A particle in a polyiamond of 24 triangles

·· ·· ▼A ▲B ▼C ▲D ▼E ··
·· ·· ▲F ▼G ▲H ▼I ▲J ▼K
▼L ▲M ▼N ▲O ▼P ▲Q ▼R ▲S
·· ▼T ·· ▼U ▲V ▼W ▲X ··

These equilateral triangles of side 1 are joined along their common edges. Bound the lowest eigenvalue λ₁ of the continuum −∇² with hard walls. Is the uncorrected Crouzeix–Raviart level a lower bound?

Bounds are rounded outwards (lower ones down, upper ones up), and the tabulated levels μ are rounded down. Gaps and percentages come from the printed numbers.

The area is 6√3, so Faber–Krahn gives λ₁ ≥ 1.748. Along the three lattice directions, chord lengths ℓ are at most (4, 4, 4) in P; (4, 4, 3) in B, G, H, N, O and Q; (4, 3, 3) in C, D, F, I and R. Each chord costs at least π²/ℓ², |∇ψ|² is 2/3 of the three squared derivatives' sum, and no triangle, listed or not, has a smaller Σ1/ℓ² than the first, so λ₁ ≥ (2π²/3)(1/16 + 1/16 + 1/16) ≥ 1.233.

Crouzeix–Raviart functions are linear on each triangle and match only at edge midpoints. Their lowest level μ obeys μu = 16u − 4s, where s sums u over the other edges of an edge's two triangles. By Collatz–Wielandt, the largest s/u for any positive u on the 27 inner edges bounds μ from below:

edge | u | s | s/u ≤
AB | 23 | 30 + 50 = 80 | 3.479
BC | 30 | 23 + 50 + 33 = 106 | 3.534
BG | 50 | 23 + 30 + 47 + 77 = 177 | 3.540
CD | 33 | 30 + 26 + 59 = 115 | 3.485
DE | 26 | 33 + 59 = 92 | 3.539
DI | 59 | 33 + 26 + 83 + 67 = 209 | 3.543
FG | 47 | 50 + 39 + 77 = 166 | 3.532
FN | 39 | 47 + 35 + 56 = 138 | 3.539
GH | 77 | 50 + 47 + 83 + 91 = 271 | 3.520
HI | 83 | 59 + 77 + 91 + 67 = 294 | 3.543
HP | 91 | 77 + 83 + 78 + 83 = 321 | 3.528
IJ | 67 | 59 + 83 + 36 + 59 = 237 | 3.538
JK | 36 | 67 + 59 = 126 | 3.500
JR | 59 | 67 + 36 + 67 + 36 = 206 | 3.492
LM | 14 | 35 + 14 = 49 | 3.500
MN | 35 | 39 + 14 + 14 + 56 = 123 | 3.515
MT | 14 | 14 + 35 = 49 | 3.500
NO | 56 | 39 + 35 + 78 + 44 = 196 | 3.500
OP | 78 | 91 + 56 + 44 + 83 = 274 | 3.513
OU | 44 | 56 + 78 + 21 = 155 | 3.523
PQ | 83 | 91 + 78 + 67 + 58 = 294 | 3.543
QR | 67 | 59 + 83 + 58 + 36 = 236 | 3.523
QW | 58 | 83 + 67 + 30 + 25 = 205 | 3.535
RS | 36 | 59 + 67 = 126 | 3.500
UV | 21 | 44 + 30 = 74 | 3.524
VW | 30 | 58 + 21 + 25 = 104 | 3.467
WX | 25 | 58 + 30 = 88 | 3.520

So μ ≥ 16 − 4×209/59 = 108/59, from DI. Liu's bound 1/λ₁ ≤ 1/μ + (0.1893h)² allows for what such functions miss on triangles of side h. With h = 1 it gives λ₁ ≥ 1.717. From above, take a continuous piecewise linear ψ with these values on the lattice with h = 1/2, where dots lie on the wall:

         ·   ·   ·   ·   ·   ·   ·
           ·   3   6   7   3   ·
             ·  10  13  10   ·   ·   ·
           ·  10  17  17  11   4   ·
 ·   ·   ·   8  16  20  17   9   ·
   ·   1   4  11  17  17  11   4   ·
     ·   1   ·   9  13  10   ·   ·   ·
       ·   ·   ·   5   6   3   ·
         ·       ·   ·   ·   ·   ·

With Σψ² = 3651 and Σψψ′ = 9292 over neighbouring pairs, λ₁ ≤ 32(10953 − 9292)/(10953 + 9292) ≤ 2.626. On finer meshes, the same two methods give:

h | edges | μ | lower | upper | gap/upper | time
1/2 | 126 | 2.177 | 2.135 | 2.618 | 18% | 10 ms
1/4 | 540 | 2.2857 | 2.274 | 2.449 | 7.1% | 30 ms
1/8 | 2232 | 2.32886 | 2.3258 | 2.3922 | 2.8% | 60 ms
1/16 | 9072 | 2.3462 | 2.3454 | 2.3718 | 1.1% | 0.5 s (also bounding λ₂ to λ₅)

Given λ₂ ≥ 5.34 from the last mesh, Lehmann–Goerisch with 2385 quartic functions narrows this to 2.35845 ≤ λ₁ ≤ 2.35857.

At h = 1, μ ≈ 1.901. With λ₁ ≈ 2.3585, and from h = 1 to 1/16, μ/λ₁ − 1 is −19%, −7.7%, −3.1%, −1.3% and −0.52%. So μ isn't seen to exceed λ₁ on these meshes, though only Liu's term guarantees a bound. That term accounts for 19% of the slack at h = 1/2 and 6.1% at 1/16.